Closed walks for free fermions on an infinite decorated chain of four sites per cell

Each site has one fermion mode, and the number of particles is free. H is the sum of h over all shifts of the site numbers by multiples of 4. Enclose the ground-state energy per cell, e₀, for
  (a) h = (−3c₁†c₃ − c₂†c₃ − 3c₂†c₄ − c₄†c₇ − c₄†c₈ + h.c.)
  (b) h = (−2c₁†c₃ − 2c₂†c₃ − c₂†c₄ − c₄†c₇ − c₄†c₈ + h.c.)
  (c) h = (−c₁†c₃ − c₂†c₃ + c₂†c₄ + c₄†c₇ + c₄†c₈ + h.c.)

Bounds, including intermediate ones, are rounded outwards (lower ones down, upper ones up). Percentages come from the rounded numbers as printed.

(a) Let T be the one-particle matrix, with traces per cell. Filling its negative levels gives e₀ = (tr T − S)/2, with S = tr |T|. S is bounded through the traces of powers of T, which are sums over closed walks. Here tr T = 0. Applied to each site's unit vector, T, T² and T³ give the nonzero amplitudes (with × marking repeats)
  site 1: {−3}, {3 ×2, 9}, {−33, −12, −9, −3}
  site 2: {−3, −1}, {3 ×3, 4, 10}, {−40, −23, −12 ×2, −9, −4, −3 ×2}
  site 3: {−3, −1 ×2}, {1, 3, 4, 11}, {−33, −25, −23, −4 ×3, −3, −1}
  site 4: {−3, −1 ×3}, {1 ×3, 3 ×2, 4 ×2, 12}, {−40, −26 ×2, −25, −12, −4 ×2, −3 ×2, −1 ×3}
Their squared norms add up to tr T² = 9 + 10 + 11 + 12 = 42, tr T⁴ = 99 + 143 + 147 + 197 = 586 and tr T⁶ = 1323 + 2532 + 2301 + 3774 = 9930. By Hölder's inequality, √((tr T²)³/tr T⁴) ≤ S ≤ √(n tr T²) for n sites. That is √(42³/586) ≤ S ≤ √(4·42), or 11.2441 ≤ S ≤ 12.9615.

By the rows' sums of absolute values, every level has a size x between 0 and 6. Sum over the levels a polynomial that is nonnegative there, and whose only odd power is x:
  (x − 3)²(6 − x)(x + 12) = −x⁴ + 99x² − 486x + 648, so S ≤ (−586 + 99·42 + 648·4)/486 = 3082/243 ≤ 12.6832
  (x² − 7x + 11)²(x² + 14x + 60) = x⁶ − 65x⁴ + 2225x² − 7546x + 7260, so S ≤ (9930 − 65·586 + 2225·42 + 7260·4)/7546 ≤ 12.5007
Finally, e₀ = −S/2.

Hence −6.2504 ≤ e₀ ≤ −5.6220, a gap of 11% of the upper bound's depth below the spectrum's mean (at 0). A grid of wavevectors gives −6.234 (uncertified).

(b) Here tr T = 0. Applied to each site's unit vector, T, T² and T³ give the nonzero amplitudes
  site 1: {−2}, {2, 4 ×2}, {−18, −6, −2 ×2}
  site 2: {−2, −1}, {1 ×2, 3, 4, 5}, {−21, −10, −3 ×3, −2, −1 ×2}
  site 3: {−2 ×2, −1}, {1 ×2, 3, 9}, {−21, −18, −14, −3 ×3, −1 ×2}
  site 4: {−1 ×4}, {1 ×4, 2, 3 ×2, 4}, {−14, −10, −9 ×2, −6, −3 ×2, −2, −1 ×4}
So tr T² = 4 + 5 + 9 + 4 = 22, tr T⁴ = 36 + 52 + 92 + 42 = 222 and tr T⁶ = 368 + 574 + 990 + 520 = 2452. By Hölder's inequality, √(22³/222) ≤ S ≤ √(4·22), or 6.9256 ≤ S ≤ 9.3809.

Now x ≤ 5:
  (x − 2)²(5 − x)(x + 9) = −x⁴ + 57x² − 196x + 180, so S ≤ (−222 + 57·22 + 180·4)/196 = 438/49 ≤ 8.9388
  (x² − 5x + 5)²(x² + 10x + 30) = x⁶ − 35x⁴ + 575x² − 1250x + 750, so S ≤ (2452 − 35·222 + 575·22 + 750·4)/1250 = 8.2656
  x(x − 3)²(5 − x)(11x² + 121x + 384) = −11x⁶ + 518x⁴ − 9531x² + 17280x, so S ≥ (11·2452 − 518·222 + 9531·22)/17280 ≥ 7.0403
Finally, e₀ = −S/2.

Hence −4.1328 ≤ e₀ ≤ −3.5201, a gap of 17% of the upper bound's depth below the spectrum's mean (at 0). A grid of wavevectors gives −3.934.

(c) Here tr T = 0. Applied to each site's unit vector, T, T² and T³ give the nonzero amplitudes
  site 1: {−1}, {−1, 1 ×2}, {−3, −1 ×2}
  site 2: {−1, 1}, {1 ×3, 2}, {−3, −1, 1 ×2, 4}
  site 3: {−1 ×2, 1}, {1 ×2, 3}, {−3 ×2, 1 ×2, 5}
  site 4: {1 ×4}, {−1, 1 ×4, 4}, {−1, 1 ×4, 4, 5, 6 ×2}
So tr T² = 1 + 2 + 3 + 4 = 10, tr T⁴ = 3 + 7 + 11 + 21 = 42 and tr T⁶ = 11 + 28 + 45 + 118 = 202. By Hölder's inequality, √(10³/42) ≤ S ≤ √(4·10), or 4.8795 ≤ S ≤ 6.3246.

Now x ≤ 4:
  (2x − 3)²(4 − x)(x + 7) = −4x⁴ + 139x² − 363x + 252, so S ≤ (−4·42 + 139·10 + 252·4)/363 = 2230/363 ≤ 6.1433
  (x² − 3x + 2)²(x² + 6x + 11) = x⁶ − 12x⁴ + 75x² − 108x + 44, so S ≤ (202 − 12·42 + 75·10 + 44·4)/108 = 52/9 ≤ 5.7778
  x(x − 2)²(4 − x)(x² + 8x + 18) = −x⁶ + 26x⁴ − 232x² + 288x, so S ≥ (202 − 26·42 + 232·10)/288 = 715/144 ≥ 4.9652
Finally, e₀ = −S/2.

Hence −2.8889 ≤ e₀ ≤ −2.4826, a gap of 16% of the upper bound's depth below the spectrum's mean (at 0). A grid of wavevectors gives −2.733.